Weighted cluster bounds for the Hubbard model with correlated hopping on the three-leg ladder at n = 1

Spin-½ electrons move on an infinite one-dimensional lattice with sites A, B and C in each cell. Each cell's bonds, with the far end's cell offset in brackets, are of three types:
  α (legs): A–A(1), C–C(1), with t = 1, κ = 0.4
  β (legs): B–B(1), with t = 1, κ = 0.4
  γ (rungs): A–B, B–C, with t = 0.5, κ = 0.2
Coordination numbers are 3 for A and C, and 4 for B.

  H = Σ_bonds [−t T_ij + κ(X_ij + X_ji)] + Σ_sites U d_i,

with T_ij = Σ_σ (c†_iσ c_jσ + h.c.), n_i = n_i↑ + n_i↓, d_i = n_i↑ n_i↓ and X_ij = Σ_σ (c†_iσ c_jσ + h.c.) n_i,−σ. Here U = 4. There is n = 1 electron per site, and e is the ground-state energy per site. How well do clusters of 2 to 8 sites bound e from below?

Bounds are rounded outwards (lower ones down, upper ones up), and levels are rounded down unless marked “about”. Unless stated otherwise, gaps and percentages come from the printed numbers.

Single bonds. Sharing each site's terms equally among its bonds writes H − μ Σ n_i, with μ = 2, as a sum of two-site operators h.
  α, 2 per cell (1 = A, 2 = A): h = −T_12 + 0.4(X_12 + X_21) + (4/3)(d_1 + d_2) − (2/3)(n_1 + n_2). With N = 0 to 4 electrons the lowest levels are 0, −5/3, −2/3 − (2/15)√106 ≥ −2.0395, −13/15 and 0.
  β, 1 per cell (1 = B, 2 = B): h = −T_12 + 0.4(X_12 + X_21) + (d_1 + d_2) − 0.5(n_1 + n_2). The levels are 0, −1.5, −1.8, −0.7 and 0.
  γ, 2 per cell (1 = A, 2 = B): h = −0.5 T_12 + 0.2(X_12 + X_21) + (4/3) d_1 + d_2 − (2/3) n_1 − 0.5 n_2. The levels are 0, −7/12 − (1/12)√37 ≥ −1.0903, −7/12 − (1/60)√2521 ≥ −1.4202, −7/12 − (1/60)√61 ≥ −0.7136 and 0.
A cell has ⟨Σ n_i⟩ = 3, so e ≥ [2 × (−2.0395) − 1.8 + 2 × (−1.4202) + 2 × 3]/3 ≥ −0.9065.

Upper bounds come from trial states. Uncorrelated sites, filled at random so as to minimize just the on-site terms, have energy 0. A Hartree–Fock state in a doubled cell (local spins up to 0.45, hardly any net spin) gives e ≤ −0.2012. Matrix-product states of bond dimension 16, 40 and 100 give e ≤ −0.1992, −0.2368 and −0.2445. A gap is the distance from a lower bound to −0.2445, relative to the energy 0.2445 gained over the uncorrelated sites.

Anderson's clusters. Averaging a ground state over the lattice's symmetries keeps its energy and gives equivalent terms equal means. The equivalent sites are A ~ C. So if a cluster operator h has the same total coefficient, for each type of term, as one cell of H − μ Σ n_i, then 3e − 3μ = ⟨h⟩, which is at least the lowest level λ of h over all sectors of particle number and Sᶻ. Each bound has its own best μ, and a cluster's means refer to a mixture of the lowest states of h with the right density. Several clusters (I, II, …) may share h, and then their λ add. In equal sharing, each of them counts once for every symmetric copy that it has per cell. The table gives the lower bound on e when each total is shared equally, and when the shares are optimized. Sites are named by position, so B1 is site B of cell 1.
row | sites | shape | bonds | largest sector | equal weights | optimized | gap | seconds
(a) | A0 B0 A1; B0 B1 B2 | path; path | 1α 1γ; 2β | 9 | −0.6060 | −0.5356 | 119% | 0.2
(b) | A0 B0 A1; A0 B0 B1 | path; path | 1α 1γ; 1β 1γ | 9 | −0.7358 | −0.6013 | 146% | 0.2
(c) | A0 B0 A1 B1 | 4-ring | 1α 1β 2γ | 36 | −0.5694 | −0.5694 | 133% | <0.1
(d) | A0 B0 A1 B1 A2 | 4-ring, one dangling site | 2α 1β 2γ | 100 | −0.4360 | −0.4006 | 64% | 0.3
(e) | A0 B0 A1 B1 A2 B2 | two 4-rings | 2α 2β 3γ | 400 | −0.3807 | −0.3272 | 34% | 0.9
(f) | A0 A1 B1 A2 B2 A3 | 4-ring, two dangling sites | 3α 1β 2γ | 400 | −0.4370 | −0.3837 | 57% | 0.5
(g) | A0 B0 A1 B1 A2 B2 A3 | two 4-rings, one dangling site | 3α 2β 3γ | 1225 | −0.3600 | −0.3022 | 24% | 7
(h) | A0 B0 A1 B1 C1 A2 B2 | two 4-rings, one dangling site | 2α 2β 4γ | 1225 | −0.4248 | −0.3212 | 31% | 2
(i) | A0 B0 A1 B1 A2 B2 A3 B3 | three 4-rings | 3α 3β 4γ | 4900 | −0.3471 | −0.2888 | 18% | 11
With equal weights (f) and (h) each lose to some smaller cluster. Optimized, (e) with 6 sites beats every equal-weight row.

Number the sites as listed, from 1. Row (a) has bonds α 13, γ 12 in I and β 12 23 in II. Its optimized weights, at μ = 2.63, round to
  h on I = −2 T_13 − T_12 + 0.93 X_13 + 0.67 X_31 + 0.4 X_12 + 0.4 X_21 + 5.99 d_1 + 2.01 d_3 + 0.06 d_2 − 4 n_1 − 1.26 n_3 − 0.2 n_2.
  h on II = −(T_12 + T_23)/2 + 0.51(X_12 + X_32)/2 + 0.29(X_21 + X_23)/2 + 0.61(d_1 + d_3)/2 + 3.33 d_2 − 0.69(n_1 + n_3)/2 − 1.74 n_2.
With 0, 1, 2, … electrons the lowest levels are about 0.00, −5.21, −6.766, −6.769, −6.776, −4.98, −2.86 on I; 0.00, −2.04, −2.61, −2.727, −2.719, −2.52, −0.92 on II. The proved minima give e ≥ [−6.7763 − 2.7274 + 2.63 × 3]/3 = −0.5379. A separate certificate, not shown, has less rounded coefficients, and its own minima over all particle numbers give −0.5356.

Row (d) has bonds α 13 35, β 24, γ 12 34. Its optimized weights, at μ = 2.97, round to
  h = −1.28 T_13 − 0.72 T_35 − T_24 − 0.3 T_12 − 0.7 T_34 + 0.43 X_13 + 0.83 X_31 + 0.37 X_35 − 0.03 X_53 + 0.28 X_24 + 0.52 X_42 + 0.07 X_12 + 0.33 X_34 + 0.09 X_21 + 0.31 X_43 + 1.06 d_1 + 6.75 d_3 + 0.19 d_5 + 1.91 d_2 + 2.09 d_4 − 0.86 n_1 − 5.14 n_3 + 0.06 n_5 − 1.18 n_2 − 1.79 n_4.
The levels are about 0.00, −5.71, −8.31, −9.37, −10.117, −10.112, −9.89, −9.29, −8.48, −7.53, −5.82. The proved minimum gives e ≥ [−10.1170 + 2.97 × 3]/3 ≥ −0.4024. A separate certificate with less rounded coefficients gives −0.4006.

Row (e) has bonds α 13 35, β 24 46, γ 12 34 56. In its certificate, at μ = 2.85, h is the sum over rows of the coefficient times the average of the operators.
operators | equal share | mean at equal shares (uncertified) | optimized coefficient, rounded
T_ij on γ bonds, total −1:
  T_12, T_56 | 2/3 | 0.45 | −0.18
  T_34 | 1/3 | 0.12 | −0.82
d_i on A and C, total 8:
  d_1, d_5 | 2/3 | 0.07 | 1.51
  d_3 | 1/3 | 0.08 | 6.49
d_i on B, total 4:
  d_2, d_6 | 2/3 | 0.07 | 0.62
  d_4 | 1/3 | 0.08 | 3.38
X_ij on α bonds, total 1.6:
  X_13, X_53 | 1/2 | 0.52 | 0.35
  X_31, X_35 | 1/2 | 0.48 | 1.25
X_ij on β bonds, total 0.8:
  X_24, X_64 | 1/2 | 0.52 | 0.13
  X_42, X_46 | 1/2 | 0.48 | 0.67
X_ij on γ bonds with i on A and C, total 0.4:
  X_12, X_56 | 2/3 | 0.23 | 0.07
  X_34 | 1/3 | 0.05 | 0.33
X_ij on γ bonds with i on B, total 0.4:
  X_21, X_65 | 2/3 | 0.22 | 0.08
  X_43 | 1/3 | 0.04 | 0.32
n_i on A and C, total −5.7:
  n_1, n_5 | 2/3 | 1.01 | −0.7
  n_3 | 1/3 | 0.98 | −5
n_i on B, total −2.85:
  n_2, n_6 | 2/3 | 1.01 | −0.16
  n_4 | 1/3 | 0.99 | −2.69
The terms that leave no choice add −2(T_13 + T_35)/2 − (T_24 + T_46)/2.
The levels are about 0.00, −5.62, −8.47, −9.11, −9.36, −9.532, −9.531, −9.29, −8.92, −8.43, −7.80, −6.69, −5.10. The proved minimum gives e ≥ [−9.5317 + 2.85 × 3]/3 ≥ −0.3273. A separate certificate with less rounded coefficients gives −0.3272. Equal weights let ⟨T_12⟩ exceed ⟨T_34⟩ by 0.33, and the optimum brings both to about 0.34.

Reweighting (e) gains 0.0535, or 39% of its gap at equal weights. By the unrounded bounds of separate runs, reweighting only X_ij gives 11% of that gain, only T_ij gives 10%, only d_i gives 2% and only n_i gives 1%. Reweighting all but X_ij gives 99%, all but T_ij gives 96%, all but d_i gives 12% and all but n_i gives 80%.

The gap 0.0827 of (e) splits among the terms of H by the difference of their uncertified means:
term | coefficient per site | mean in the bound | in the best trial state | part of the gap
T_ij on α bonds | −2/3 | 0.9155 | 0.6867 | 0.153
T_ij on β bonds | −1/3 | 0.9089 | 0.6730 | 0.079
T_ij on γ bonds | −1/3 | 0.3419 | 0.1978 | 0.048
d_i on A and C | 8/3 | 0.0722 | 0.0506 | −0.058
d_i on B | 4/3 | 0.0730 | 0.0526 | −0.027
X_ij on α bonds | 8/15 | 0.4565 | 0.3435 | −0.060
X_ij on β bonds | 4/15 | 0.4556 | 0.3369 | −0.032
X_ij on γ bonds with i on A and C | 2/15 | 0.1770 | 0.0952 | −0.011
X_ij on γ bonds with i on B | 2/15 | 0.1635 | 0.0944 | −0.009

Result: −0.2888 ≤ e ≤ −0.2445, a gap of 18%. The lower bound comes from row (i), by a separate certificate that is not shown. The best mean-field energy found, −0.2012, is too high by 0.0433 to 0.0876.